A particle in a polyomino of 14 squares with one partition

· A B · ·
· C D E F
G H I J K
L M N · ·

A to N are unit squares. A wall of zero thickness stands between F and K. Bound the lowest eigenvalue λ of the continuum −∇² in the lettered region, with ψ = 0 on its walls. Is the five-point finite-difference eigenvalue a bound here?

Bounds are rounded outwards (lower ones down, upper ones up). Gaps and percentages come from the printed bounds.

Enlarging the region lowers λ, so the enclosing 5×4 box gives λ ≥ π²(1/25 + 1/16) ≥ 1.011. Rounding it into a disc of the same area 14 also lowers it (Faber–Krahn), so λ ≥ 2.4048²π/14 ≥ 1.297. Along a wall-to-wall chord of length ℓ, the kinetic energy is at least π²/ℓ² per unit probability. Summed over the axis-parallel chords through a point, 1/ℓ² is 1/25 + 1/16 = 41/400 in H and I; 1/16 + 1/16 = 1/8 in C and D; 1/16 + 1/9 = 25/144 in M and N; 1/25 + 1/4 = 29/100 in G and J; 1/16 + 1/4 = 5/16 in A, B and E; 1/9 + 1/4 = 13/36 in L; and no less in F and K. So λ ≥ 41π²/400 ≥ 1.011.

The inscribed 2×4 rectangle ABCDHIMN gives λ ≤ 5π²/16 ≤ 3.085. A better trial state mixes the normalized ground states of three rectangles, each extended by zero: u₁ on ABCDHIMN (2×4, level 3.085), u₂ on CDEHIJ (3×2, level 3.565) and u₃ on GHILMN (3×2, level 3.565). Where they overlap, (∫uᵢuⱼ, ∫∇uᵢ·∇uⱼ) is (0.687, 1.18) for u₁u₂; (0.486, 0.834) for u₁u₃; (0.193, −0.458) for u₂u₃. These are rounded to the safe side, and ψ = 9u₁ + 10u₂ + 9u₃ has ∫ψ² ≥ 499.132 and ∫|∇ψ|² ≤ 1160.218, so λ ≤ 2.325.

Hersch's method gives each shared edge its own number p, and adds p∫ψ² over that edge to the energy on one side and −p∫ψ² on the other, which changes nothing in total. Each square then separates into intervals with these Robin coefficients at their ends (∞ at walls), and λ is at least the lowest square's level. The table gives each interval's two coefficients and its ground state, with rounded constants and coordinates measured within the square, and adds up the exact levels, each rounded down.

square | x ends: ground state | y ends: ground state | level ≥
A | (∞, −0.4): sin(1.26x) | (−0.9, ∞): sin(0.542(1−y)) | 1.598 + 0.294 = 1.892
B | (0.4, ∞): sin(1.79(1−x)) | (−1.4, ∞): sinh(1.14(1−y)) | 3.206 − 1.301 = 1.905
C | (∞, −0.3): sin(1.35x) | (−0.5, 0.9): sinh(0.210(1−y) + 0.24) | 1.829 − 0.045 = 1.784
D | (0.3, 1): cos(1.04x − 0.28) | (−0.1, 1.4): sin(0.892(1−y) + 0.57) | 1.089 + 0.795 = 1.884
E | (−1, 2.8): sinh(0.797(1−x) + 0.29) | (0, ∞): cos(πy/2) | −0.635 + 2.467 = 1.832
F | (−2.8, ∞): sinh(2.78(1−x)) | (∞, ∞): sin(πy) | −7.720 + 9.869 = 2.149
G | (∞, −1.4): sinh(1.14x) | (0.5, ∞): sin(1.84(1−y)) | −1.301 + 3.373 = 2.072
H | (1.4, −0.1): sin(0.892x + 0.57) | (0.6, 0.5): cos(1.00y − 0.54) | 0.795 + 1.004 = 1.799
I | (0.1, 1): cos(0.929x − 0.11) | (1.1, 0.1): cos(0.958y − 0.85) | 0.863 + 0.918 = 1.781
J | (−1, 2.8): sinh(0.797(1−x) + 0.29) | (∞, 0): sin(πy/2) | −0.635 + 2.467 = 1.832
K | (−2.8, ∞): sinh(2.78(1−x)) | (∞, ∞): sin(πy) | −7.720 + 9.869 = 2.149
L | (∞, −0.8): sin(0.759x) | (∞, −0.5): sin(1.17y) | 0.576 + 1.358 = 1.934
M | (0.8, 0.1): cos(0.863x − 0.75) | (∞, −0.6): sin(1.05y) | 0.744 + 1.108 = 1.852
N | (−0.1, ∞): sin(1.50(1−x)) | (∞, −1.1): sinh(0.553y) | 2.263 − 0.307 = 1.956

Hence λ ≥ 1.781, set by I. Subdividing tightens this. Each row below uses the optimal p on its grid for the lower bound, and Rayleigh–Ritz with piecewise biquadratic functions for the upper one. Graded parts grow as 1:3:5:… from both ends.

parts per side | numbers p | functions | lower | upper | gap/upper | time
1 | 18 | 37 | 1.837 | 2.048 | 10% | 7 ms
2 equal | 92 | 185 | 1.912 | 2.025 | 5.6% | 20 ms
4 equal | 408 | 817 | 1.961 | 2.015 | 2.7% | 40 ms
8 equal | 1712 | 3425 | 1.986 | 2.012 | 1.3% | 0.1 s
8 graded | 1712 | 3425 | 1.996 | 2.009 | 0.65% | 0.1 s
16 graded | 7008 | 14017 | 2.0045 | 2.0083 | 0.19% | 0.7 s

The certificate's 1.781 closes 68% of the gap between Faber–Krahn's 1.297 and the upper bound 2.0083.

On a box, the five-point Laplacian always underestimates λ. On this region it gives, in floating point:

spacing | inner points | eigenvalue | verdict
1/2 | 37 | 2.1122 | too high
1/3 | 97 | 2.0786 | too high
1/4 | 185 | 2.0600 | too high
1/6 | 445 | 2.0410 | too high
1/8 | 817 | 2.0316 | too high
1/12 | 1897 | 2.0227 | too high
1/16 | 3425 | 2.0184 | too high
1/24 | 7825 | 2.0144 | too high

So it is not a lower bound here.